A one-dimensional cluster ABCD with contact forces

The real line holds one particle A of mass 3, one particle B of mass 3, one particle C of mass 9 and one particle D of mass 1. H = Σpᵢ²/2mᵢ + Σgᵢⱼδ(xᵢ − xⱼ) over six pairs (ħ = 1), where g(AB) = 0, g(AC) = −1, g(AD) = −2, g(BC) = −2, g(BD) = 1 and g(CD) = −3. Is ABCD stable, and where is the bottom E of its spectrum?

Decimal bounds, including those on the margin of stability, are rounded outwards (lower ones down, upper ones up). Percentages come from the printed bounds.

A pair of reduced mass μ has the cusp exp(−κ|x|), with κ = −μg: κ(AB) = 0 × 3/2 = 0, κ(AC) = 1 × 9/4 = 9/4, κ(AD) = 2 × 3/4 = 3/2, κ(BC) = 2 × 9/4 = 9/2, κ(BD) = −1 × 3/4 = −3/4 and κ(CD) = 3 × 9/10 = 27/10. So AC is bound at −½ × 9/4 × 1 = −9/8, AD is bound at −½ × 3/2 × 2 = −3/2, BC is bound at −½ × 9/2 × 2 = −9/2 and CD is bound at −½ × 27/10 × 3 = −81/20.

Hall–Post: the internal kinetic energy is the sum of the pairs' relative ones with weights (mᵢ + mⱼ)/16, and each weight divides that pair's energy. Dropping the BD repulsion leaves E ≥ −(9/8)/(3/4) − (3/2)/(1/4) − (9/2)/(3/4) − (81/20)/(5/8) = −999/50 = −19.9800.

Barta: E is at least the least Hψ/ψ of any positive ψ. The product ψ of the six cusps cancels every δ, and decays in each gap at the rate a = Σκ of the pairs spanning it. With vᵢ = −∂ᵢ ln ψ/mᵢ, the twelve orderings up to reflection have
ordering | a | v | Hψ/ψ = −Σ½mv² | probability, rounded to sum to 1
ABCD | 15/4, 15/2, 69/20 | −5/4, −5/4, 9/20, 69/20 | −231/20 | 0.1017
ABDC | 15/4, 15/2, 189/20 | −5/4, −5/4, −39/20, 21/20 | −231/20 | 0.0371
ACBD | 15/4, 87/10, 69/20 | −5/4, −11/20, 7/4, 69/20 | −57/4 | 0.0877
ACDB | 15/4, 87/10, 15/4 | −5/4, −11/20, 99/20, 5/4 | −183/10 | 0.0807
ADBC | 15/4, 21/5, 189/20 | −5/4, −9/20, −7/4, 21/20 | −12 | 0.0663
ADCB | 15/4, 21/5, 15/4 | −5/4, −9/20, 1/20, 5/4 | −24/5 | 0.1671
BACD | 15/4, 15/2, 69/20 | −5/4, −5/4, 9/20, 69/20 | −231/20 | 0.1017
BADC | 15/4, 15/2, 189/20 | −5/4, −5/4, −39/20, 21/20 | −231/20 | 0.0371
BCAD | 15/4, 21/5, 69/20 | −5/4, −1/20, 1/4, 69/20 | −42/5 | 0.1817
BDAC | 15/4, 87/10, 189/20 | −5/4, −99/20, −1/4, 21/20 | −393/20 | 0.0320
CABD | 189/20, 87/10, 69/20 | −21/20, 1/4, 7/4, 69/20 | −78/5 | 0.0348
CBAD | 189/20, 21/5, 69/20 | −21/20, 7/4, 1/4, 69/20 | −78/5 | 0.0721
The least value, in BDAC, proves E ≥ −393/20 = −19.6500. The probabilities go as 1/Πa, and averaging with their unrounded values gives E ≤ −11.3531.

The v need not be a gradient. Squaring ∂ᵢ + mᵢvᵢ proves E ≥ −max Σ½mv² whenever the separation speeds of two neighbours, before and after their exchange, add up to at least −2g: 0 for AB, 2 for AC, 4 for AD, 4 for BC, −2 for BD and 6 for CD. The optimum rounds to this, with v reversed and negated in mirror images.
ordering | v | Σ½mv²
ABCD | −1.29, −1.31, 0.48, 3.43 | 11.98955
ABDC | −1.46, −1.07, −1.99, 1.06 | 11.951
ACBD | −1.24, −0.48, 1.73, 2.86 | 11.92235
ACDB | −1.28, −0.31, 3.99, 0.86 | 11.9595
ADBC | −1.6, −0.35, −1.43, 1.05 | 11.92985
ADCB | −2, −1.46, 0.24, 1.76 | 11.9714
BACD | −1.17, −1.15, 0.34, 3.86 | 12.0071
BADC | −1.18, −1.57, −1.41, 1.07 | 11.93205
BCAD | −1.62, −0.05, 0.46, 3.92 | 11.94845
BDAC | −0.7, −4.09, −0.25, 0.78 | 11.9306
CABD | −0.94, 0.3, 1.54, 2.93 | 11.96105
CBAD | −0.92, 1.51, 0.27, 3.02 | 11.8985
In BCAD, for instance, BC has 1.57 + 2.43 = 4 with CBAD, CA has 0.51 + 1.49 = 2 with BACD and AD has 3.46 + 0.54 = 4 with BCDA. Hence E ≥ −12.0071.

For an upper bound, let the rate in a gap depend freely on the two groups that it separates: a = 4.3 for A–BCD, 4.1 for B–ACD, 9.3 for C–ABD, 3.5 for D–ABC, 7.7 for AB–CD, 8.3 for AC–BD and 5.2 for AD–BC.
ordering | probability, rounded to sum to 1 | v | Σ½mv² | contacts Σga
ABCD | 0.1064 | −43/30, −17/15, 7/15, 3.5 | 12.11 | −15.4 − 10.5 = −25.9
ABDC | 0.0401 | −43/30, −17/15, −1.6, 31/30 | 11.09 | 7.7 − 27.9 = −20.2
ACBD | 0.0988 | −43/30, −4/9, 1.6, 3.5 | 13.94 | −4.3 − 16.6 + 3.5 = −17.4
ACDB | 0.0843 | −43/30, −4/9, 4.2, 41/30 | 15.59 | −4.3 − 24.9 + 4.1 = −25.1
ADBC | 0.0593 | −43/30, −0.9, −41/30, 31/30 | 11.09 | −8.6 + 5.2 − 18.6 = −22
ADCB | 0.1346 | −43/30, −0.9, 11/90, 41/30 | 6.356 | −8.6 − 15.6 − 8.2 = −32.4
BACD | 0.1116 | −41/30, −1.2, 7/15, 3.5 | 12.07 | −7.7 − 10.5 = −18.2
BADC | 0.0420 | −41/30, −1.2, −1.6, 31/30 | 11.05 | −15.4 − 27.9 = −43.3
BCAD | 0.1653 | −41/30, −11/90, 17/30, 3.5 | 9.476 | −8.2 − 5.2 − 7 = −20.4
BDAC | 0.0390 | −41/30, −4.2, −1/3, 31/30 | 16.59 | 4.1 − 16.6 − 9.3 = −21.8
CABD | 0.0457 | −31/30, 1/3, 1.6, 3.5 | 14.94 | −9.3 + 3.5 = −5.8
CBAD | 0.0729 | −31/30, 41/30, 17/30, 3.5 | 14.21 | −18.6 − 7 = −25.6
The unrounded entries give E ≤ −11.5897, and sums of 3, 8 and 24 such functions give −11.6207, −11.6746 and −11.7103 (0.99 s).

Against E ≤ −11.7103, relative gaps are 71% for Hall–Post, 68% for Barta and 2.1% for the unrounded v, whose bound is −11.9537 (30 ms). Dropping the BD repulsion lowers that to −13.653. Uncertified, the optimum's multipliers (and the trial state) give probability 0.149 (0.153) to BCAD, 0.097 (0.122) to ADCB and 0.114 (0.110) to BACD, the trial state's three likeliest orderings, while ⟨δ⟩ is 1.78 (1.94) for AB, 3.16 (3.23) for AC, 2.44 (2.34) for AD, 4.07 (4.12) for BC, 1.39 (1.56) for BD and 3.04 (2.95) for CD.

The same bound on the fragments gives thresholds of at least −9.0520 for B + ACD, at least −7.2006 for A + BCD, −6 for AD + BC, at least −5.6838 for D + ABC, −81/20 for AB + CD, at least −1.5001 for C + ABD and −9/8 for AC + BD. So ABCD is stable, by at least 2.6583, or about 23% of |E|.